Weighted clusters for the spin-1/2 Heisenberg model in a field on the rhombus-decorated diamond lattice, h = 2

Spins 1/2 sit on the infinite diamond lattice with every bond replaced by two paths of two bonds. Its 3D cell has ten sites (A1, A2, B1 to B8), and B7(0,0,−1) is B7 shifted by (0,0,−1) cells. Each cell's 16 bonds are equivalent, with J = 1: A1–B1, A1–B2, A1–B3, A1–B4, A1–B5, A1–B6, A1–B7(0,0,−1), A1–B8(0,1,0), A2–B1, A2–B2, A2–B3(0,−1,0), A2–B4(0,0,1), A2–B5(−1,0,0), A2–B6(−1,0,0), A2–B7, A2–B8.
H = Σ J Sᵢ·Sⱼ − h Σ Sᶻᵢ counts each bond once, with h = 2 and ħ = 1. Bound the ground-state energy per site, e.

Bounds are rounded outwards (lower ones down, upper ones up). Gaps and percentages come from the printed numbers.

Let c be the mean of ⟨S·S⟩ over the bonds and m(A), m(B) those of ⟨Sᶻ⟩ over each letter's sites. Then e = 1.6 c − 0.4 m(A) − 1.6 m(B). Let each bond take the field 0.25 |J| from an A site and |J| from a B site. One bond splits by its total Sᶻ, with levels −0.875, 0.375, −0.375, 0.875. Term by term, e ≥ −(8/5) × 0.875 = −1.4000.

Any state bounds e from above. These repeat a unit along the given cell vectors, perhaps with commuting or disjoint gates on top, so that interval arithmetic can evaluate them on the infinite lattice.
optimized unit | repeated by | e ≤
ten unentangled spins | (1,0,0) (0,1,0) (0,0,1) | −1 + 10⁻⁶
ten spins with 16 commuting gates exp(−iθSᶻSᶻ), one a bond, in local axes | (1,0,0) (0,1,0) (0,0,1) | −1.0856
one 10-site cluster | (1,0,0) (0,1,0) (0,0,1) | −1.0591
one 10-site cluster joined by two 4-site gates | (1,0,0) (0,1,0) (0,0,1) | −1.0916

For Anderson's cluster bound, spread one cell's total couplings, 16 for c, −4 for m(A) and −16 for m(B), over the matching terms in a cluster, to make an operator W. Averaged over its symmetry copies, ⟨W⟩ = 10e in the ground state, so e ≥ λ/10 for its lowest eigenvalue λ. The weights can be tuned, and other terms added with weights that cancel over equivalent places, since neither changes that average. These are six of 36 clusters tried with tuned weights, each the best trade-off of bound and simplicity in its size range, except IV, picked as a weaker contrast:
I, a square: A1, B1, A2, B2
II, A1 with five of its eight neighbours and one further site: A1, B1, B2, B3, B5, B7(0,0,−1), A2
III, A1 with seven of its eight neighbours and one further site: A1, B1, B3, B5, B7(0,0,−1), B4, B6, B8(0,1,0), A2
IV, a bond with four of its eight neighbours and three further sites: A1, B1, A2, B4, B6, B8(0,1,0), A2(1,0,0), A2(0,1,0), A2(0,0,−1)
V, A1 with its eight neighbours and three further sites: A1, B1, B2, B3, B5, B7(0,0,−1), B4, B6, B8(0,1,0), A2(1,0,0), A2(0,1,0), A2(0,0,−1)
VI, A1 with its eight neighbours and four further sites: A1, B1, B2, B3, B4, B5, B6, B7(0,0,−1), B8(0,1,0), A2, A2(1,0,0), A2(0,1,0), A2(0,0,−1)

The table has certified lower bounds on e, with the number of free weights in brackets. The gap is from a row's best bound to the best trial state's energy, relative to that energy's magnitude, 1.0916.
cluster | sites | bonds | equal weights | tuned weights | added pair terms | added three-site terms | gap | seconds
I | 4 | 4 | −1.1545 | none free | none free | none free | 5.8% | <0.1
II | 7 | 7 | −1.1631 | −1.1230 (7) | −1.1228 (17) | −1.1228 (35) | 2.9% | 0.6
III | 9 | 8 | −1.1989 | −1.1070 (6) | −1.1067 (20) | −1.1067 (66) | 1.4% | 1
IV | 9 | 8 | −1.1408 | −1.1230 (2) | −1.1230 (4) | −1.1230 (5) | 2.9% | 2
V | 12 | 14 | −1.1304 | −1.0949 (4) | −1.0933 (16) | −1.0933 (75) | 0.16% | 5
VI | 13 | 16 | −1.1226 | −1.0933 (2) | −1.0933 (4) | not run | 0.16% | 3
On V, tuned weights close 91% of the gap from −1.1304, added pair terms 4.1% and added three-site terms none.

Number the sites of V from 1 to 12. Each row's terms share its weight evenly.
for | terms | equal weight | mean in a ground state of that W | tuned weight
c | 1–2, 1–3 | 16/7 | −0.318 | 1.9
c | 1–4, 1–5, 1–6, 1–7, 1–8, 1–9 | 48/7 | −0.288 | 9.9
c | 4–11, 5–10, 6–12, 7–12, 8–10, 9–11 | 48/7 | −0.441 | 4.2
m(A) | 1 | −1 | −0.414 | −1.8
m(A) | 10, 11, 12 | −3 | −0.387 | −2.2
m(B) | 2, 3 | −4 | 0.487 | 0
m(B) | 4, 5, 6, 7, 8, 9 | −12 | 0.433 | −16
Equal weights let c be −0.441 on 4–11 but −0.288 on the equivalent 1–4. Tuning gives these two terms the weights 0.70 and 1.7, and both means become −0.310 in a mixture of the tuned W's lowest states. For total Sᶻ = 0, 1, 2, 3, 4, W's lowest levels are −10.1171, −10.6024, −10.9494, −10.9454, −10.9123, and no other sector goes below the least of them. With these rounded weights, interval Cholesky factorization proves W ≥ −10.9495, so e ≥ −1.0950. The table's −1.0949 comes from a separate certificate, with the weights tuned to seven decimals.

That optimum still tells apart operators that the lattice makes equivalent. Added terms equalize the set below, the best of up to four tried, using one of the twelve further free weights.
added terms | mean beforehand | weight
SˣSˣ + SʸSʸ on 2–10, 2–11, 2–12, 3–10, 3–11, 3–12 | −0.073 | −0.332
SˣSˣ + SʸSʸ on 4–10, 4–12, 5–11, 5–12, 6–10, 6–11, 7–10, 7–11, 8–11, 8–12, 9–10, 9–12 | −0.024 | 0.332
The seven earlier weights are now 1.84, 9.859, 4.301, −1.762, −2.238, 0.656, −16.656. With this rounding, W ≥ −10.9336, so e ≥ −1.0934, a gain of 0.0016. The table's −1.0933 comes from a separate certificate, with all 16 free weights tuned to seven decimals.

The best lower bound is the table's entry for V with added pair terms, whose certificate isn't printed. So −1.0933 ≤ e ≤ −1.0916. Diagonalizing 10 sites with periods (1,0,0) (0,1,0) (0,0,1) gives an uncertified −1.1000, which the lower bound rules out for the infinite lattice.

Retuning cluster V, without added terms, at other values of h gives these bounds, beside its uncertified means:
h | e ≥ | c | m(A) | m(B)
0.5 | −0.6462 | −0.31 | −0.38 | 0.47
1 | −0.7955 | −0.31 | −0.39 | 0.47
1.5 | −0.9451 | −0.31 | −0.39 | 0.47
2.5 | −1.2448 | −0.31 | −0.39 | 0.47
3 | −1.3949 | −0.31 | −0.39 | 0.47
4 | −1.7043 | −0.22 | −0.19 | 0.47
Used as a trial state at another h, the original ground state has energy e + (−0.2 m(A) − 0.8 m(B))(h − 2), which can't be below that row's bound. Since e ≤ −1.0916, h = 3 gives 0.2 m(A) + 0.8 m(B) ≤ (−1.3949 + 1.0916)/(−1) ≤ 0.304 and h = 0.5 gives 0.2 m(A) + 0.8 m(B) ≥ (−0.6462 + 1.0916)/1.5 ≥ 0.296.